Lattice gas on the Shastry–Sutherland lattice, with V₁, V₂ and W

The infinite Shastry–Sutherland lattice has sites (1,−2), (−2,−1), (2,1), (−1,2), repeated with periods (6,0) and (0,6), with metric R² = x² + y². Each site has an occupation n = 0 or 1, and H = Σ V nᵢnⱼ + Σ W nᵢnⱼnₖ, counting each pair once, with couplings labelled by symmetry class. W acts on every image of the triangle (2,1), (−1,2), (1,4) (1 per site).

class | R² | example | pairs per site
1 | 8 | (4,−1) to (2,1) | 1/2
2 | 10 | (2,1) to (−1,2) | 2

Bound the least energy per site E₀ at each density θ from 0 to 1, for (V₁, V₂, W) = (5, 3, 1), (8, 3, 3), (4, 2, −1), (20, 6, −7), (4, −2, 1) and (−2, 1, −1).

With spatial averages θ = ⟨n⟩, P = ⟨nᵢnⱼ⟩ and T = ⟨nᵢnⱼnₖ⟩, the energy per site is E = (1/2)V₁P₁ + 2V₂P₂ + WT. An inequality that holds in every state of a small cluster can be averaged over all the cluster's symmetry images. That makes it a linear constraint on these moments in any configuration, periodic or not. Below, a, b, c, … are the values on a cluster's sites, in order, and brackets give the classes of their pairs. Coexisting domains of two structures attain the chord between their points (θ, E). Kanamori's method proves a chord to be E₀ by writing E minus the chord as a sum of nonnegative terms.

For (5, 3, 1), E = (5/2)P₁ + 6P₂ + T. A search of periodic cells suggests these structures, with moments (θ, P₁, P₂, T):
I: the empty lattice; (0, 0, 0, 0); E = 0
II: particles only where y ≡ 1, 5 mod 9 (12-site cell); (1/3, 0, 0, 0); E = 0
III: particles only where x ≡ 0 mod 2 (4-site cell); (1/2, 1/2, 0, 0); E = 5/4
IV: vacancies only where y ≡ 1, 5 mod 9 (12-site cell); (2/3, 1/3, 1/3, 0); E = 17/6
V: the full lattice; (1, 1, 1, 1); E = 19/2

Chord I–II is exact, as E = (5/2)P₁ + 6P₂ + T ≥ 0.
On the triangle a (2,1), b (−1,2), c (1,4) [bc in class 1; ab, ac in 2], the integer N = a+b+c has ⟨N⟩ = 3θ and ⟨N²⟩ = 3θ + 2P₁ + 4P₂, so (N−1)(N−2) ≥ 0 gives L₁ = 1 − 3θ + P₁ + 2P₂ ≥ 0.
Chord II–III is exact, as E − ((15/2)θ − 5/2) = (5/2)L₁ + P₂ + T ≥ 0.
On (2,1), (−1,2) [in class 2], L₂ = ⟨(1−a)(1−b)⟩ = 1 − 2θ + P₂ ≥ 0.
Chord III–IV is exact, as E − ((19/2)θ − 7/2) = (5/2)L₁ + L₂ + T ≥ 0.
On (4,−1), (2,1) [in class 1], L₃ = ⟨(1−a)(1−b)⟩ = 1 − 2θ + P₁ ≥ 0.
On the triangle a (2,1), b (−1,2), c (1,4) [ab, ac in class 2; abc in T], L₄ = ⟨a(1−b)(1−c)⟩ = θ − 2P₂ + T ≥ 0.
Chord IV–V is exact, as E − (20θ − 21/2) = 8L₂ + (5/2)L₃ + L₄ ≥ 0.

So at chemical potential μ the ground state has θ = 1/3 for 0 < μ < 15/2, θ = 1/2 for 15/2 < μ < 19/2 and θ = 2/3 for 19/2 < μ < 20. A linear program at fixed θ also bounds E₀, starting from the range that the one-site moment leaves each term alone (Fréchet's inequalities). The table gives its bound at the θ of II, III and IV as larger clusters are admitted, and the worst gap there, relative to the 67/54 by which IV beats a random arrangement with the same θ, which has E = 110/27.

θ | 1/3 | 1/2 | 2/3 | gap
each term alone (Fréchet) | 0 | 0 | 17/6 | 101%
plus L on ≤ 3 sites | 0 | 5/4 | 17/6 | 0

For (8, 3, 3), E = 4P₁ + 6P₂ + 3T. The candidates are:
I: θ = 0, E = 0
II: θ = 1/3, E = 0
VI: particles only where x ≡ 1 mod 3 (4-site cell); (1/2, 0, 1/4, 0); E = 3/2
IV: θ = 2/3, E = 10/3
V: θ = 1, E = 13

Chord I–II is exact, as E = 4P₁ + 6P₂ + 3T ≥ 0.
Chord II–VI is exact, as E − (9θ − 3) = 3L₁ + P₁ + 3T ≥ 0.
Chord VI–IV is exact, as E − (11θ − 4) = 3L₁ + L₃ + 3T ≥ 0.
Chord IV–V is exact, as E − (29θ − 16) = 12L₂ + 4L₃ + 3L₄ ≥ 0.
So θ = 1/3 for 0 < μ < 9, θ = 1/2 for 9 < μ < 11 and θ = 2/3 for 11 < μ < 29.

For (4, 2, −1), E = 2P₁ + 4P₂ − T. The candidates are:
I: θ = 0, E = 0
II: θ = 1/3, E = 0
IV: θ = 2/3, E = 2
V: θ = 1, E = 5

On the sites of L₄, ⟨ab(1−c) + ac(1−b)⟩ = 2P₂ − 2T, so L₅ = P₂ − T ≥ 0.
Chord I–II is exact, as E = L₅ + 2P₁ + 3P₂ ≥ 0.
On (2,1), (−1,2), (1,4) [bc in 1; ab, ac in 2; abc in T], L₆ = ⟨(1−a)(1−b)(1−c)⟩ = 1 − 3θ + P₁ + 2P₂ − T ≥ 0.
Chord II–IV is exact, as E − (6θ − 2) = L₁ + L₆ ≥ 0.
Chord IV–V is exact, as E − (9θ − 4) = 2L₂ + L₃ + L₆ ≥ 0.
So θ = 1/3 for 0 < μ < 6 and θ = 2/3 for 6 < μ < 9.

For (20, 6, −7), E = 10P₁ + 12P₂ − 7T. The candidates are:
I: θ = 0, E = 0
II: θ = 1/3, E = 0
VI: θ = 1/2, E = 3
V: θ = 1, E = 15

Chord I–II is exact, as E = 7L₅ + 10P₁ + 5P₂ ≥ 0.
On (2,1), (−1,2), (1,4) [bc in class 1; abc in T], L₇ = ⟨bc(1−a)⟩ = P₁ − T ≥ 0.
Chord II–VI is exact, as E − (18θ − 6) = 3L₁ + 3L₆ + 4L₇ ≥ 0.
Chord VI–V is exact, as E − (24θ − 9) = 3L₃ + 6L₆ + L₇ ≥ 0.
So θ = 1/3 for 0 < μ < 18 and θ = 1/2 for 18 < μ < 24.

For (4, −2, 1), E = 2P₁ − 4P₂ + T. The candidates are:
I: θ = 0, E = 0
VI: θ = 1/2, E = −1
V: θ = 1, E = −1

Chord I–VI is exact, as E + 2θ = 2L₄ + L₇ + P₁ ≥ 0.
Chord VI–V is exact, as E + 1 = L₃ + 2L₄ + L₇ ≥ 0.
So θ = 1/2 for −2 < μ < 0. At θ = 1/2 the linear program's bound, with Fréchet's inequalities always kept, drops from −1 to −2 without L₄ and −3/2 without L₇. No other single L matters there.

For (−2, 1, −1), E = −P₁ + 2P₂ − T. The candidates are:
I: θ = 0, E = 0
III: θ = 1/2, E = −1/2
V: θ = 1, E = 0

On the sites of L₃, L₈ = ⟨b(1−a)⟩ = θ − P₁ ≥ 0.
Chord I–III is exact, as E + θ = L₅ + L₈ + P₂ ≥ 0.
Chord III–V is exact, as E − (θ − 1) = L₂ + L₅ + L₈ ≥ 0.
So θ = 1/2 for −1 < μ < 1.

The searches whose results were kept took 0.4 s.